Six-state clock model on the strained honeycomb lattice, with J₁, J₂, J₃ and J₄

The infinite strained honeycomb lattice has sites (0,0), (0,2), repeated with periods (1,3) and (−1,3), with metric R² = 4x² + y². Each site has an angle φ that is a multiple of 60°, and H = Σ 2J cos(φᵢ − φⱼ), counting each pair once, with couplings labelled by symmetry class.

class | R² | example | pairs per site
1 | 4 | (0,0) to (0,2) | 1/2
2 | 5 | (1,−1) to (0,0) | 1
3 | 13 | (0,0) to (1,3) | 2
4 | 16 | (0,0) to (2,0) | 1

Bound the ground-state energy per site, E₀, for (J₁, J₂, J₃, J₄) = (−12, 5, −4, 3), (6, −3, −2, −1), (5, 2, −1, 2) and (5, 1, −1, 5).

With spatial averages C = ⟨2cos(φᵢ − φⱼ)⟩, the energy per site is E = (1/2)J₁C₁ + J₂C₂ + 2J₃C₃ + J₄C₄. An inequality that holds in every state of a small cluster can be averaged over all the cluster's symmetry images. That makes it a linear constraint on these moments in any configuration, periodic or not. Below, a, b, c, … are the values on a cluster's sites, in order, and brackets give the classes of their pairs. Each step adds a constraint that the last optimum violates, and minimizes E again. The steps were picked from a wider search, with the final certificate known.

For (−12, 5, −4, 3), E = −6C₁ + 5C₂ − 8C₃ + 3C₄. Term by term, E ≥ −44 at the moments (C₁, C₂, C₃, C₄) = (2, −2, 2, −2).
On the triangle a (1,−1), b (0,0), c (0,2) [bc in class 1; ab in 2; ac in 3], with [ab] for 2cos(a − b), [ab] − [ac] − 2[bc] ≥ −4 in all 6³ states, so L₁ = 4 − 2C₁ + C₂ − C₃ ≥ 0. It was −4 at the last optimum; now linear programming gives E ≥ −32 at (0, −2, 2, −2).
On the triangle a (0,0), b (2,0), c (1,3) [ac, bc in 3; ab in 4], 2[ab] − 3[ac] − 3[bc] ≥ −8 in all 6³ states, so L₂ = 4 − 3C₃ + C₄ ≥ 0. It was −4; now E ≥ −76/3 at (2/3, −2, 2/3, −2).
On (1,−1), (0,0), (2,0) [ab, ac in 2; bc in 4], [ab] + [ac] + 2[bc] ≥ −4 in all 6³ states, so L₃ = 2 + C₂ + C₄ ≥ 0. It was −2; now E ≥ −68/3 at (1/3, −2, 4/3, 0).
On the sites of L₃, 3[ab] + 3[ac] + 2[bc] ≥ −8 in all 6³ states, so L₄ = 4 + 3C₂ + C₄ ≥ 0. It was −2; now E ≥ −22 at (1, −1, 1, −1).
On a (−1,−1), b (1,−1), c (0,0), d (0,2) [cd in 1; ac, bc in 2; ad, bd in 3; ab in 4], 2[ab] + 2[ac] − 3[ad] + 2[bc] − 3[bd] − 3[cd] ≥ −10 in all 6⁴ states, so L₅ = 10 − 3C₁ + 4C₂ − 6C₃ + 2C₄ ≥ 0. It was −5; now E ≥ −55/3 at (2, 1, 2/3, −2).
On the sites of L₂, 2[ab] − [ac] − [bc] ≥ −4 in all 6³ states, so L₆ = 2 − C₃ + C₄ ≥ 0. It was −2/3; now E ≥ −18 at (2, 0, 0, −2).
The certificate is E + 18 = (5/4)L₅ + (1/2)L₆ + (9/4)(2 − C₁), in which no term is negative. From above, a search of periodic cells suggests φ = 180° where 3x − y ≡ 0, 10 mod 12; otherwise φ = 0° (4-site cell). Per cell 2cos(φᵢ − φⱼ) sums to 4 over 2, 0 over 4, 0 over 8 and −8 over 4 pairs, which matches the optimum, so E₀ = −18.
Relative to the ordering energy (a uniformly random configuration’s energy minus this one’s), 18, the gap went 144%, 78%, 41%, 26%, 22%, 1.9%, 0, and dropping one constraint reopens it to 22% (L₅) or 1.9% (L₆). For general couplings the multipliers are J₂/4 on L₅, (−3J₂ − 4J₃)/2 on L₆, (−2J₁ − 3J₂)/4 on (2 − C₁) and J₂ + 2J₃ + J₄ on (2 + C₄). Varying J₃ alone, the proof holds for −4 ≤ J₃ ≤ −15/4.

For (6, −3, −2, −1), E = 3C₁ − 3C₂ − 4C₃ − C₄. With L₁ to L₆, E ≥ −22 at (−2, 2, 2, 2).
On the sites of L₁, −[ab] − 2[ac] + [bc] ≥ −4 in all 6³ states, so L₇ = 4 + C₁ − C₂ − 2C₃ ≥ 0. It was −4; now E ≥ −14 at (−2, 2, 0, 2).
On the sites of L₁, −2[ab] − [ac] + [bc] ≥ −4 in all 6³ states, so L₈ = 4 + C₁ − 2C₂ − C₃ ≥ 0. It was −2; now E ≥ −38/3 at (−2, 2/3, 2/3, 2).
On the sites of L₁, −[ab] − [ac] + 2[bc] ≥ −4 in all 6³ states, so L₉ = 4 + 2C₁ − C₂ − C₃ ≥ 0. It was −4/3; now E ≥ −12 at (−1, 1, 1, 2).
The certificate is E + 12 = (3/2)L₇ + (1/2)L₈ + (1/2)L₉ + (2 − C₄). Take φ = 300° where y ≡ 0, 14 mod 18; φ = 240° for 3, 17; φ = 180° for 2, 6; φ = 120° for 5, 9; φ = 60° for 8, 12; otherwise φ = 0° (12-site cell). Per cell 2cos(φᵢ − φⱼ) sums to −6 over 6, 12 over 12, 24 over 24 and 24 over 12 pairs, which matches the optimum, so E₀ = −12.
Relative to the ordering energy, 12, the gap went 83%, 17%, 5.6%, 0, and dropping one constraint reopens it to 17% (L₇), 5.6% (L₈) or 5.6% (L₉). As C₂ = 1 + (1/4)L₇ − (3/4)L₈ + (1/4)L₉, any configuration within ε of E₀ has 1 − (3/2)ε ≤ C₂ ≤ 1 + (1/2)ε.

For (5, 2, −1, 2), E = (5/2)C₁ + 2C₂ − 2C₃ + 2C₄. With L₁ to L₉, E ≥ −11 at (−2, −1, 1, −1).
The certificate is E + 11 = (2/3)L₂ + L₃ + (1/3)L₄ + (5/2)(2 + C₁). Take φ = 300° at (3,−1), (0,0); φ = 240° at (4,2), (1,3); φ = 180° at (−1,−1), (2,0); φ = 120° at (0,2), (3,3); φ = 60° at (1,−1), (4,0); otherwise φ = 0°, with periods (0,6), (6,0) (12-site cell). Per cell 2cos(φᵢ − φⱼ) sums to −12 over 6, −12 over 12, 24 over 24 and −12 over 12 pairs, which matches the optimum, so E₀ = −11.
Relative to the ordering energy, 11, dropping one constraint reopens the gap to 6.1% (L₄). Dropping just L₂ or L₃ costs nothing. The simpler choice of φ = 300° where y ≡ 0 mod 3; otherwise φ = 120° (2-site cell) has moments (−2, −2, 2, 2), so the certificate's nonzero term is L₃ = 2, and it lies 2 above the lower bound.

For (5, 1, −1, 5), E = (5/2)C₁ + C₂ − 2C₃ + 5C₄. With L₁ to L₉, E ≥ −15 at (−2, 0, 0, −2).
The certificate is E + 15 = L₃ + 2L₆ + (5/2)(2 + C₁) + 2(2 + C₄). Take φ = 180° where x + y ≡ 0 mod 4; otherwise φ = 0° (4-site cell). Per cell 2cos(φᵢ − φⱼ) sums to −4 over 2, 0 over 4, 0 over 8 and −8 over 4 pairs, which matches the optimum, so E₀ = −15.
Relative to the ordering energy, 15, dropping one constraint reopens the gap to 4.4% (L₃) or 3.3% (L₆). For general couplings the multipliers are J₂ on L₃, −2J₃ on L₆, J₁/2 on (2 + C₁) and 2J₃ + J₄ − J₂ on (2 + C₄). Varying J₄ alone, the proof holds for J₄ ≥ 3. Below 3 the structure is beaten by φ = 300° at (3,−1), (0,0); φ = 240° at (4,2), (1,3); φ = 180° at (−1,−1), (2,0); φ = 120° at (0,2), (3,3); φ = 60° at (1,−1), (4,0); otherwise φ = 0°, with periods (0,6), (6,0) (12-site cell), with moments (−2, −1, 1, −1).

The searches whose results were kept took 0.1 s.